CN¹²⁺ at a bond length of 0.5, 4fδ state: a lower bound for an excited state, by cutting at its nodes

An electron moves around two fixed nuclei on the z axis: A, of charge 7, at z = −0.25, and B, of charge 6, at z = 0.25. Its distances are a from A and b from B. In atomic units, without the constant Coulomb energy between A and B,
  H = −∇²/2 + V, with V = −7/a − 6/b.
Use the prolate spheroidal coordinates λ = 2(a + b) and μ = 2(a − b), and let p = λ² − μ², so that λ ≥ 1, −1 ≤ μ ≤ 1 and V = 4μ/p − 52λ/p. The eigenfunctions with angular momentum 2 about the axis can be taken to be (x + iy)² times a function of λ times a function of μ. E is the energy of the one with no nodes in λ and one node in μ, named here by its united-atom limit. Numerically, E ≈ −5.27127 (computed). The task is to prove E ≥ −5.28 without a basis set.

With the factor (x + iy)² taken out, 0.125p(H + 5.28) acts as the sum of
  L = −(λ² − 1)∂²/∂λ² − 6λ∂/∂λ + 0.66λ² − 6.5λ and
  M = −(1 − μ²)∂²/∂μ² + 6μ∂/∂μ + 0.5μ − 0.66μ².
Let F be L's eigenvalue with no nodes, and G be M's with one node. If −5.28 is replaced by a higher energy, F + G falls, because p > 0, and it vanishes at E. So the claim is that F + G ≥ 0. Numerically F ≈ −5.7552 and G ≈ 5.7792, so the two lower bounds can afford to lose 0.0240 between them.

To bound an eigenvalue with n nodes, cut the range at any n points. Vanishing there is n conditions, so by the min–max principle the eigenvalue is at least the lowest of the pieces' own lowest eigenvalues, for functions that vanish at the cuts. Nothing is lost if the cuts are at the true nodes. By Barta's inequality, a piece's lowest eigenvalue is at least the infimum of w = Lφ/φ, or Mφ/φ, for any smooth φ that is positive inside it. Take φ to be exp(−S) times a factor that vanishes at the cuts, with separate coefficients in S on each piece. Each round works on one variable, and first tries moving its cuts, if any are free to move. If there are none, or that wins back too little of the loss, it adds a term instead. The terms to try are drawn at random from a short list, with some constants sized from the computed mean of λ. They are judged by the total over the pieces, since moving the cuts can share out a gain. Optimized values are only computed. The losses come from the printed numbers, as does the final percentage, which is rounded up.

λ needs no cut.
On λ ≥ 1, with φ = exp(−αλ),
  w = −α²(λ² − 1) + (6α − 6.5)λ + 0.66λ².
The best choice is α ≈ 0.620, for which inf w ≈ −6.63.

First cut μ at the node of the united atom's spherical harmonic, μ = 0.
On −1 ≤ μ ≤ 0, with φ = −μ exp(−αμ),
  w = 2α(1 − μ²)/μ + 6 − α²(1 − μ²) + (0.5 − 6α)μ − 0.66μ².
The best choice is α ≈ 0.000, for which inf w ≈ 4.84.
On 0 ≤ μ ≤ 1, with φ = μ exp(−αμ),
  w = 2α(1 − μ²)/μ + 6 − α²(1 − μ²) + (0.5 − 6α)μ − 0.66μ².
The best choice is α ≈ 0.000, for which inf w ≈ 5.84.

Round 1. The bounds lose 0.87 on F and 0.94 on G, so work on G. The lowest piece is −1 ≤ μ ≤ 0. A piece's level rises as it shrinks, so adjust the cut numerically, towards equal bounds. Rounded, the new cut is at μ = −0.02, and inf w on the pieces is 5.32 and 5.36.

Round 2. The bounds lose 0.87 on F and 0.46 on G, so work on F. The best S is about 0.62λ, for which w is −2.76, −5.24, −6.42, 14.03 and 150.23 at λ = 1.3, 2.8, 5.9, 13.7 and 28.9. Try another term in S:
  term | inf w
  1/λ | −6.349
  ln(λ) | −5.874
  λ² | not tried, as it would send w to −∞ for large λ
  1/(5 + λ) | −5.858
  ln(1 + λ) | −5.870
Keep 1/(5 + λ), so that S = αλ + β/(5 + λ).

Round 3. The bounds lose 0.10 on F and 0.46 on G, so work on G. An attempt to move the cut gains little. The piece whose bound is furthest below its own computed level is −1 ≤ μ ≤ −0.02, where the best S is about 0.06μ, for which w is 5.32, 5.66, 5.82, 5.93 and 5.99 at μ = −1, −0.7, −0.5, −0.3 and −0.1. Try another term in S:
  term | inf w on each piece
  μ⁴ | 5.6815, 5.7174
  ln(2 − μ) | 5.7503, 5.7786
  μ² | 5.7587, 5.7967
  1/(2 + μ) | 5.7264, 5.7778
Keep μ², which has the highest total, so that S = αμ + βμ².

Round 4. The bounds lose 0.10 on F and 0.021 on G, so work on F. The best S is about 0.788λ + 16.4/(5 + λ), for which w is −4.42, −5.68, −5.79, −5.86 and −1.15 at λ = 1.3, 2.8, 5.9, 13.7 and 28.9. Try another term in S:
  term | inf w
  1/(1 + λ) | −5.7633
  ln(λ) | −5.7646
  λ² | not tried, as it would send w to −∞ for large λ
  ln(5 + λ) | −5.7942
Keep 1/(1 + λ), so that S = αλ + β/(5 + λ) + γ/(1 + λ).

Round 5. The bounds lose 0.0081 on F and 0.021 on G, so work on G. The lowest piece is −1 ≤ μ ≤ −0.02. A piece's level rises as it shrinks, so adjust the cut numerically, towards equal bounds. Rounded, the new cut is at μ = −0.02146, and inf w on the pieces is 5.7789 and 5.7790.

The bounds are now about −5.7633 and 5.7789, whose sum is safely positive. So it is enough to prove F ≥ −5.77 and G ≥ 5.77. On each piece, try subsets of the terms, and keep the fewest that leave room for rounding. Round their coefficients one at a time, optimizing the rest again. With these rounded coefficients, each piece's inequality is one for a polynomial on an interval, and is proved by Bernstein subdivision:
  λ ≥ 1: φ = exp(−S) with S = 0.771λ + 10.2/(5 + λ) + 1.7/(1 + λ) gives w ≥ −5.77
  −1 ≤ μ ≤ −0.02146: φ = (−0.02146 − μ) exp(−S) with S = 0.062μ − 0.036μ² gives w ≥ 5.77
  −0.02146 ≤ μ ≤ 1: φ = (0.02146 + μ) exp(−S) with S = 0.063μ − 0.037μ² gives w ≥ 5.77
Hence F + G ≥ 0, and E ≥ −5.28, which is within 0.17% of the computed E.